Rydberg blockade on an elongated triangular orthobicupola, at detuning Δ = 1

Among 18 atoms, the blockaded pairs are the path 1–2–…–6, the path 7–8–…–12, 1–6, 1–7, 1–13, 2–8, 2–13, 3–9, 3–14, 4–10, 4–14, 5–11, 5–15, 6–12, 6–15, 7–12, 7–16, 8–16, 9–17, 10–17, 11–18, 12–18, 13–14, 13–15, 14–15, 16–17, 16–18, 17–18. No such pair may be doubly excited. In units of half the Rabi frequency, H = −Σ σˣᵢ − Δk on the allowed configurations, where k counts excited atoms and Δ = 1. Bound the lowest energy E₀.

Bounds, including those on Hψ/ψ, ⟨k⟩ and the cliques' levels, are rounded outwards (lower ones down, upper ones up). Widths come from the printed bounds.

Keeping the blockade only inside the cliques {1,2,13}, {3,4,14}, {5,6,15}, {7,8,16}, {9,10,17}, {11,12,18} enlarges the space, which can only lower the energy. Each clique is then a superatom whose drive grows as √size, with lowest level −(1 + √(1 + 4×3))/2 > −2.303, so E₀ ≥ −6×2.303 = −13.818.

Off-diagonal elements are ≤ 0, so E₀ ≥ min Hψ/ψ for any ψ > 0 (Barta). The N(k) configurations with k excitations leave at most F(k) atoms free to be excited. Take ψ = 0.77ᵏ. Then Hψ/ψ (last column) is lowest for an excited set that leaves the most free:
k | N | such a set | its free atoms | F | −k/0.77 − k − 0.77F ≥
0 | 1 | {} | {1…18} | 18 | −13.86
1 | 18 | {1} | {3,4,5,8…12,14…18} | 13 | −12.31
2 | 117 | {1,8} | {3,4,5,10,11,12,14,15,17,18} | 10 | −12.3
3 | 340 | {1,3,8} | {5,10,11,12,15,17,18} | 7 | −12.29
4 | 450 | {1,3,8,15} | {10,11,12,17,18} | 5 | −13.05
5 | 252 | {1,3,5,8,10} | {12,18} | 2 | −13.04
6 | 50 | {1,3,5,8,10,12} | {} | 0 | −13.8
So this ψ gives E₀ ≥ −13.86. From above, ψ = 0.8ᵏ weights the rows by N×0.64ᵏ ≈ 1, 11.5, 47.9, 89.1, 75.5, 27.1, 3.44. The unrounded weights give ⟨k⟩ ≥ 3.258, so E₀ ≤ −(1 + 2/0.8)⟨k⟩ ≤ −11.40.

Now let ψ be any function of k. Barta gives E₀ ≥ −12.76 if every ratio r(k) = ψ(k+1)/ψ(k) has F(k)r(k) ≤ 12.76 − k − k/r(k−1). Rounding each down:
  r(0) = 12.76/18 → 0.708
  r(1) = (12.76 − 1 − 1/0.708)/13 → 0.795
  r(2) = (12.76 − 2 − 2/0.795)/10 → 0.824
  r(3) = (12.76 − 3 − 3/0.824)/7 → 0.874
  r(4) = (12.76 − 4 − 4/0.874)/5 → 0.836
  r(5) = (12.76 − 5 − 5/0.836)/2 → 0.889
and finally 12.76 − 6 − 6/0.889 ≈ 0.011 ≥ 0. This is a tridiagonal eigenproblem with squared off-diagonals (k+1)F(k) = 18, 26, 30, 28, 25, 12. Rayleigh's upper bound replaces F(k) by its mean (k+1)N(k+1)/N(k), giving 18, 2²×117/18 ≈ 26.0, 3²×340/117 ≈ 26.2, 4²×450/340 ≈ 21.2, 5²×252/450 ≈ 14.0, 6²×50/252 ≈ 7.14.

Barta's and Rayleigh's bounds, each optimized separately, with parameters counted after symmetry and widths relative to the 5.6396 that driving provably gains below −6:
  ψ(k), from the two tridiagonal eigenvalues (6 parameters): [−12.7569, −11.4621], 23%
  a factor per excited atom (2 parameters): [−13.8167, −11.4201], 42%
  × a function of k (7 parameters): [−12.7569, −11.4773], 23%
  × a factor per free atom (9 parameters): [−12.0940, −11.6165], 8.5%
  × second-neighbour pair factors (14 parameters): [−11.9533, −11.6202], 5.9%
  eigenvector (all 1228 configurations): [−11.6397, −11.6396]

Elsewhere ψ(k) gives [−3.66, −3.62] at Δ = −4, [−9.43, −8.65] at Δ = 0, [−16.95, −15.41] at Δ = 2 and [−120.61, −120.35] at Δ = 20. For large Δ the ends approach −6Δ − 12/Δ and −6Δ − 7.14/Δ.